Weighted clusters for the spin-1/2 XXZ model on the pyrochlore lattice, Δ = 3

Spins 1/2 sit on the infinite pyrochlore lattice (corner-sharing tetrahedra). Its 3D cell has four sites (A1 to A4), and A2(0,0,−1) is A2 shifted by (0,0,−1) cells. Each cell's twelve bonds are equivalent, with J = 1: A1–A2, A1–A2(0,0,−1), A1–A3, A1–A3(1,0,0), A1–A4, A1–A4(0,1,0), A2–A3, A2–A3(1,0,1), A2–A4, A2–A4(0,1,1), A3–A4, A3–A4(−1,1,0).
H = Σ J (SˣᵢSˣⱼ + SʸᵢSʸⱼ + Δ SᶻᵢSᶻⱼ) counts each bond once, with Δ = 3 and ħ = 1. Bound the ground-state energy per site, e.

Bounds are rounded outwards (lower ones down, upper ones up), and a tiny safety margin can shift even round values. Gaps and percentages come from the printed numbers.

Let t be the mean of ⟨SˣSˣ + SʸSʸ⟩ over the bonds and z that of ⟨SᶻSᶻ⟩ over the bonds. Then e = 3t + 9z. One bond splits by its total Sᶻ, with levels −1.25, −0.25, 0.75. Term by term, e ≥ −3 × 1.25 = −3.7500.

Any state bounds e from above. These repeat a unit along the given cell vectors, perhaps with commuting or disjoint gates on top, so that interval arithmetic can evaluate them on the infinite lattice.
optimized unit | repeated by | e ≤
four unentangled spins | (1,0,0) (0,1,0) (0,0,1) | −0.75 + 10⁻⁶
four spins with 12 commuting gates exp(−iθSᶻSᶻ), one a bond, in local axes | (1,0,0) (0,1,0) (0,0,1) | −0.8596
one 16-site cluster | (1,1,1) (1,−1,1) (1,−1,−1) | −0.8319
one 16-site cluster joined by four 4-site gates | (1,1,1) (1,−1,1) (1,−1,−1) | −0.8697

For Anderson's cluster bound, spread one cell's total couplings, 12 for t and 36 for z, over the matching terms in a cluster, to make an operator W. Averaged over its symmetry copies, ⟨W⟩ = 4e in the ground state, so e ≥ λ/4 for its lowest eigenvalue λ. The weights can be tuned, and other terms added with weights that cancel over equivalent places, since neither changes that average. These are six of 42 clusters tried with tuned weights, each the best trade-off of bound and simplicity in its size range, except V, picked as a weaker contrast:
I, A1 with four of its six neighbours: A1, A2(0,0,−1), A3(1,0,0), A4(0,1,0), A2
II, A1 with its six neighbours: A1, A2, A3, A4, A2(0,0,−1), A3(1,0,0), A4(0,1,0)
III, A1 with its six neighbours and one further site: A1, A2(0,0,−1), A3(1,0,0), A4(0,1,0), A2, A3, A4, A1(0,0,−1)
IV, a bond with its eight neighbours and two further sites: A1, A2, A3, A4, A1(0,0,1), A2(0,0,−1), A3(1,−1,0), A4(−1,1,0), A3(1,0,0), A4(0,1,0), A3(1,0,1), A4(0,1,1)
V, a hexagon with six of its twelve neighbours: A1, A2, A3(1,0,1), A1(1,0,1), A2(1,0,0), A3(1,0,0), A3, A1(1,0,0), A1(0,0,1), A2(0,0,−1), A2(1,0,1), A3(2,0,1)
VI, a hexagon with eight of its twelve neighbours: A1, A2, A3(1,0,1), A1(1,0,1), A2(1,0,0), A3(1,0,0), A4, A4(0,1,1), A3, A1(0,0,1), A4(0,1,0), A4(1,0,1), A2(0,0,−1), A2(1,0,1)

The table has certified lower bounds on e, with the number of free weights in brackets. The gap is from a row's best bound to the best trial state's energy, relative to that energy's magnitude, 0.8697.
cluster | sites | bonds | equal weights | tuned weights | added pair terms | added four-site terms | gap | seconds
I | 5 | 7 | −1.2990 | −1.1780 (8) | none free | −1.1772 (12) | 35% | 0.1
II | 7 | 12 | −1.0702 | −0.9735 (2) | none free | −0.9733 (3) | 12% | 0.4
III | 8 | 13 | −1.2246 | −0.9735 (16) | −0.9735 (26) | −0.9732 (211) | 12% | 2
IV | 12 | 20 | −1.2559 | −0.9730 (14) | −0.9729 (32) | not run | 12% | 5
V | 12 | 18 | −1.2501 | −1.1886 (2) | −1.1798 (4) | −1.1750 (15) | 35% | 4
VI | 14 | 26 | −1.1649 | −0.9645 (24) | −0.9616 (78) | not run | 11% | 52
On VI, tuned weights close 68% of the gap from −1.1649 and added pair terms 0.98%. The 8 sites of III beat the 12 of V by 0.2018.

Number the sites of II from 1 to 7. Each row's terms share its weight evenly.
for | terms | equal weight | mean in a ground state of that W | tuned weight
t | 1–2, 1–3, 1–4, 1–5, 1–6, 1–7 | 6 | −0.081 | 9.64
t | 2–3, 2–4, 3–4, 5–6, 5–7, 6–7 | 6 | −0.167 | 2.36
z | 1–2, 1–3, 1–4, 1–5, 1–6, 1–7 | 18 | −0.072 | 24.93
z | 2–3, 2–4, 3–4, 5–6, 5–7, 6–7 | 18 | −0.083 | 11.07
Equal weights let t be −0.167 on 2–3 but −0.081 on the equivalent 1–2. Tuning gives these two terms the weights 0.39 and 1.6, and both means become −0.106 in a mixture of the tuned W's lowest states. For total Sᶻ = 1/2, 3/2, 5/2, 7/2, W's lowest levels are −3.8940, −3.8946, −3.8791, 9.0000. With these rounded weights, interval Cholesky factorization proves W ≥ −3.8946, so e ≥ −0.9737. The table's −0.9735 comes from a separate certificate, with the weights tuned to seven decimals.

The best lower bound is the table's entry for VI with added pair terms, whose certificate isn't printed. So −0.9616 ≤ e ≤ −0.8697, which is 0.1197 to 0.2116 below the unentangled state's −0.75. Diagonalizing 16 sites with periods (1,1,1) (1,−1,1) (1,−1,−1) gives an uncertified −0.9568.
uncertified mean | optimum of cluster VI | best trial state | difference × coefficient in e
t | −0.1032 | −0.0674 | 0.1074
z | −0.0724 | −0.0742 | −0.0162
The last column adds up to 0.0912, which differs from cluster VI's gap of 0.0919 owing to rounding.

Retuning cluster IV, without added terms, at other values of Δ gives these bounds, beside its uncertified means:
Δ | e ≥ | t | z
0 | −0.3913 | −0.13 | −0.05
2 | −0.7603 | −0.12 | −0.07
4 | −1.1951 | −0.10 | −0.08
5 | −1.4234 | −0.09 | −0.08
7 | −1.8918 | −0.08 | −0.08
Used as a trial state at another Δ, the original ground state has energy e + (3z)(Δ − 3), which can't be below that row's bound. Since e ≤ −0.8697, Δ = 7 gives z ≥ (−1.8918 + 0.8697)/12 ≥ −0.086 and Δ = 0 gives z ≤ (−0.3913 + 0.8697)/(−9) ≤ −0.053.